Levels of a power-law potential, bounded by its classical partition function

In the continuum in three dimensions, H = −∇² + V(r) (ħ = 1, mass ½), with V(r) = r³. Bound the lowest level E for ℓ = 0, 1, 2, 6, 8, 9 and 10, from integrals of the Boltzmann factor e^(−tV). Errors, in brackets, are relative to the kinetic energy.

Bounds are rounded outwards (lower ones down, upper ones up). Errors come from the printed numbers, unless stated otherwise.

Dividing out r^ℓ makes each of these levels a ground state in D = 3 + 2ℓ dimensions. There the classical partition function is Z = cJ/t^(D/2), with J = ∫r^(D−1) e^(−tV) dr and c = 2^(1−D)/Γ(D/2). Golden–Thompson gives e^(−tE) ≤ Z for every t (Symanzik's bound). One can instead bound the kinetic energy by the density's entropy (log-Sobolev), and then use Gibbs' variational principle. That raises the bound to E ≥ (D ln(e/2) − ln Z)/t, which is exact for an oscillator. For comparison, Hardy's inequality gives E ≥ min[V + 0.25(D − 2)²/r²]. From above, ψ = e^(−tV/2) has the energy ⟨V⟩ + 0.25t²⟨V′²⟩, where V′ = 3r². Integrals are enclosed in interval arithmetic, and errors are measured from the middle of a validated node count's interval.

For ℓ = 0, D = 3, c = 1/(2√π), J = Γ(1)/(3t) and 3.4505 < E < 3.4506, with a kinetic energy near 2.07.
- Hardy's inequality gives the minimum of V + 0.25/r², at r ≈ 0.70, so E ≥ 0.85 (126%).
- Symanzik, at t = 1.1: J ≈ 0.3030 and ln Z ≈ −2.602, so E ≥ 2.36 (53%).
- Log-Sobolev, at t = 0.73: J ≈ 0.45662, so tE is at least about 0.9206 + 1.5773, and E ≥ 3.421 (1.4%). Numerically, Gibbs' step causes 73% of the unrounded error.
- The trial state, at t = 0.71: ⟨V⟩ ≈ 1.4085 and ⟨V′²⟩ ≈ 16.9178, so E ≤ 3.541 (4.4%).

The log-Sobolev bound in the other sectors:
ℓ | c | t | J | ln Z | lower
1 | 1/(12√π) | 0.68 | 0.57226 | −2.6513 | 6.155 (0.99%)
2 | 1/(120√π) | 0.64 | 1.1244 | −3.6806 | 9.107 (0.77%)
6 | 1/(17297280√π) | 0.56 | 145.26 | −7.9113 | 22.346 (0.40%)
8 | 1/(17643225600√π) | 0.54 | 3533.3 | −10.1422 | 29.578 (0.33%)
9 | 1/(670442572800√π) | 0.53 | 20430.6 | −11.21256 | 33.314 (0.30%)
10 | 1/(28158588057600√π) | 0.52 | 130040 | −12.2455 | 37.121 (0.28%)

The other two lower bounds, the trial state's upper bound, and the true level with its uncertified kinetic energy:
ℓ | Hardy | Symanzik | trial state | E between | ⟨T⟩
1 | 3.18 (81%) | 4.25 (52%) | 6.31 (3.2%) | 6.1918 and 6.1919 | 3.72
2 | 5.88 (60%) | 6.30 (52%) | 9.28 (2.4%) | 9.1490 and 9.1491 | 5.49
6 | 18.5 (29%) | 15.4 (52%) | 22.56 (1.2%) | 22.4001 and 22.4002 | 13.4
8 | 25.5 (23%) | 20.4 (52%) | 29.81 (0.97%) | 29.6369 and 29.6370 | 17.8
9 | 29.2 (21%) | 23.0 (52%) | 33.55 (0.88%) | 33.3741 and 33.3742 | 20.0
10 | 32.9 (19%) | 25.6 (52%) | 37.37 (0.84%) | 37.1824 and 37.1825 | 22.3

Hardy beats Symanzik for ℓ = 6, 8, 9 and 10, but never beats log-Sobolev here.